Concavity in a coupling for the Bose–Hubbard model on two triangles that share a side

The bonds ⟨ij⟩ are 1–2, 1–3, 2–3, 2–4, 3–4. N bosons have H = −Σ t(bᵢ†bⱼ + bⱼ†bᵢ) + Σ U nᵢ(nᵢ − 1)/2. Bound the lowest eigenvalue E(U) over the whole range given, and at its midpoint the ground-state mean O of dH/dU, which is Σ nᵢ(nᵢ − 1)/2.
  (a) N = 3; t = 1; 0 ≤ U ≤ 6
  (b) N = 3; t = 1; −2 ≤ U ≤ 0
  (c) N = 3; t = 3 on 2–3 and 1 elsewhere; −4 ≤ U ≤ 0

Bounds are rounded outwards (lower ones down, upper ones up). Percentages come from the rounded numbers as printed.

(a) Use the symmetric wavefunction ψ of the N positions, labelled by the sites' occupations. A hop from a site with n bosons then carries a factor n. No off-diagonal element is positive, so by Perron–Frobenius some ground state is nonnegative and has every symmetry. Up to the site permutations (1 4) and (2 3), the amplitudes (with their weights) are ψ₁ on 3000 (2), ψ₂ on 2100 (12), ψ₃ on 2001 (6), ψ₄ on 1200 (12), ψ₅ on 1110 (12), ψ₆ on 1101 (12), ψ₇ on 0300 (2), ψ₈ on 0210 (6). The weight w counts the configurations that share an amplitude, times N!/Π nᵢ!. H is symmetric for the squared norm Σ wψ², and ⟨H⟩ = Σ wψ(Hψ)/Σ wψ². On the amplitudes, H acts as
  (Hψ)₁ = 3Uψ₁ − 6ψ₂
  (Hψ)₂ = −ψ₁ + (−1 + U)ψ₂ − ψ₃ − 2ψ₄ − 2ψ₅
  (Hψ)₃ = −2ψ₂ + Uψ₃ − 4ψ₆
  (Hψ)₄ = −2ψ₂ + Uψ₄ − 2ψ₅ − 2ψ₆ − ψ₇ − ψ₈
  (Hψ)₅ = −2ψ₂ − 2ψ₄ − 2ψ₆ − 2ψ₈
  (Hψ)₆ = −2ψ₃ − 2ψ₄ − 2ψ₅ − ψ₆
  (Hψ)₇ = −6ψ₄ + 3Uψ₇ − 3ψ₈
  (Hψ)₈ = −2ψ₄ − 4ψ₅ − ψ₇ + (−2 + U)ψ₈

For any positive ψ, the lowest level is a weighted average of the entry-by-entry ratios Hψ/ψ, as the overlap of ψ with that nonnegative ground state shows. So the least ratio is a lower bound (Barta). Barta's bound at the two ends:
  at U = 0, ψ = (29, 37, 29, 47, 47, 37, 60, 60) gives Hψ = (−222, −283, −222, −362, −362, −283, −462, −462) and E ≥ −362/47 ≥ −7.71
  at U = 6, ψ = (4, 14, 17, 20, 39, 39, 9, 23) gives Hψ = (−12, −69, −82, −96, −192, −191, −27, −113) and E ≥ −69/14 ≥ −4.93
A minimum of linear functions is concave, so in between E lies above the chord through these bounds: E ≥ −7.71 + 0.463U, with its left end kept and its slope rounded down.

The trial state (3, 7, 7, 9, 13, 12, 6, 11) gives
  E ≤ [−252 − 5124 − 2604 − 8748 − 12168 − 10080 − 1044 − 6468 + (54 + 588 + 294 + 972 + 216 + 726)U]/(18 + 588 + 294 + 972 + 2028 + 1728 + 72 + 726) = (−46488 + 2850U)/6426,
so −6.321 ≤ E(3) ≤ −5.9. The midpoint's ground state is a trial state at both ends, so E(midpoint ± s) ≤ E(midpoint) ± sO. Thus (−4.93 + 5.9)/3 ≤ O ≤ (−5.9 + 7.71)/3, or 0.323 ≤ O ≤ 0.604. Numerically (uncertified) E(3) ≈ −5.905 and O ≈ 0.440, so the range is 64% of |O|.

(b) Now
  (Hψ)₁ = 3Uψ₁ − 6ψ₂
  (Hψ)₂ = −ψ₁ + (−1 + U)ψ₂ − ψ₃ − 2ψ₄ − 2ψ₅
  (Hψ)₃ = −2ψ₂ + Uψ₃ − 4ψ₆
  (Hψ)₄ = −2ψ₂ + Uψ₄ − 2ψ₅ − 2ψ₆ − ψ₇ − ψ₈
  (Hψ)₅ = −2ψ₂ − 2ψ₄ − 2ψ₆ − 2ψ₈
  (Hψ)₆ = −2ψ₃ − 2ψ₄ − 2ψ₅ − ψ₆
  (Hψ)₇ = −6ψ₄ + 3Uψ₇ − 3ψ₈
  (Hψ)₈ = −2ψ₄ − 4ψ₅ − ψ₇ + (−2 + U)ψ₈

Barta's bound at the two ends:
  at U = −2, ψ = (27, 17, 10, 22, 16, 11, 56, 28) gives Hψ = (−264, −164, −98, −216, −156, −107, −552, −276) and E ≥ −69/7 ≥ −9.86
  at U = 0, ψ = (29, 37, 29, 47, 47, 37, 60, 60) gives Hψ = (−222, −283, −222, −362, −362, −283, −462, −462) and E ≥ −362/47 ≥ −7.71
The chord gives E ≥ −7.71 + 1.075U.

The trial state (6, 6, 4, 8, 7, 5, 14, 10) gives
  E ≤ [−432 − 3312 − 768 − 5760 − 4872 − 2580 − 2184 − 4680 + (216 + 432 + 96 + 768 + 1176 + 600)U]/(72 + 432 + 96 + 768 + 588 + 300 + 392 + 600) = (−24588 + 3288U)/3248,
so −8.785 ≤ E(−1) ≤ −8.58. The ends then give (−7.71 + 8.58) ≤ O ≤ (−8.58 + 9.86), or 0.870 ≤ O ≤ 1.280. Numerically E(−1) ≈ −8.587 and O ≈ 1.030, so the range is 40% of |O|.

(c) Now
  (Hψ)₁ = 3Uψ₁ − 6ψ₂
  (Hψ)₂ = −ψ₁ + (−3 + U)ψ₂ − ψ₃ − 2ψ₄ − 2ψ₅
  (Hψ)₃ = −2ψ₂ + Uψ₃ − 4ψ₆
  (Hψ)₄ = −2ψ₂ + Uψ₄ − 6ψ₅ − 2ψ₆ − ψ₇ − ψ₈
  (Hψ)₅ = −2ψ₂ − 6ψ₄ − 2ψ₆ − 2ψ₈
  (Hψ)₆ = −2ψ₃ − 2ψ₄ − 2ψ₅ − 3ψ₆
  (Hψ)₇ = −6ψ₄ + 3Uψ₇ − 9ψ₈
  (Hψ)₈ = −2ψ₄ − 4ψ₅ − 3ψ₇ + (−6 + U)ψ₈

Barta's bound at the two ends:
  at U = −4, ψ = (6, 5, 2, 11, 8, 3, 57, 29) gives Hψ = (−102, −81, −30, −194, −140, −51, −1011, −515) and E ≥ −515/29 ≥ −17.76
  at U = 0, ψ = (1, 2, 1, 4, 4, 2, 8, 8) gives Hψ = (−12, −24, −12, −48, −48, −24, −96, −96) and E ≥ −12
The chord gives E ≥ −12 + 1.44U.

The trial state (1, 2, 1, 5, 4, 2, 15, 11) gives
  E ≤ [−24 − 624 − 72 − 3480 − 2880 − 624 − 3870 − 9042 + (6 + 48 + 6 + 300 + 1350 + 726)U]/(2 + 48 + 6 + 300 + 192 + 48 + 450 + 726) = (−20616 + 2436U)/1772,
so −14.880 ≤ E(−2) ≤ −14.38. The ends then give (−12 + 14.38)/2 ≤ O ≤ (−14.38 + 17.76)/2, or 1.190 ≤ O ≤ 1.690. Numerically E(−2) ≈ −14.403 and O ≈ 1.404, so the range is 36% of |O|.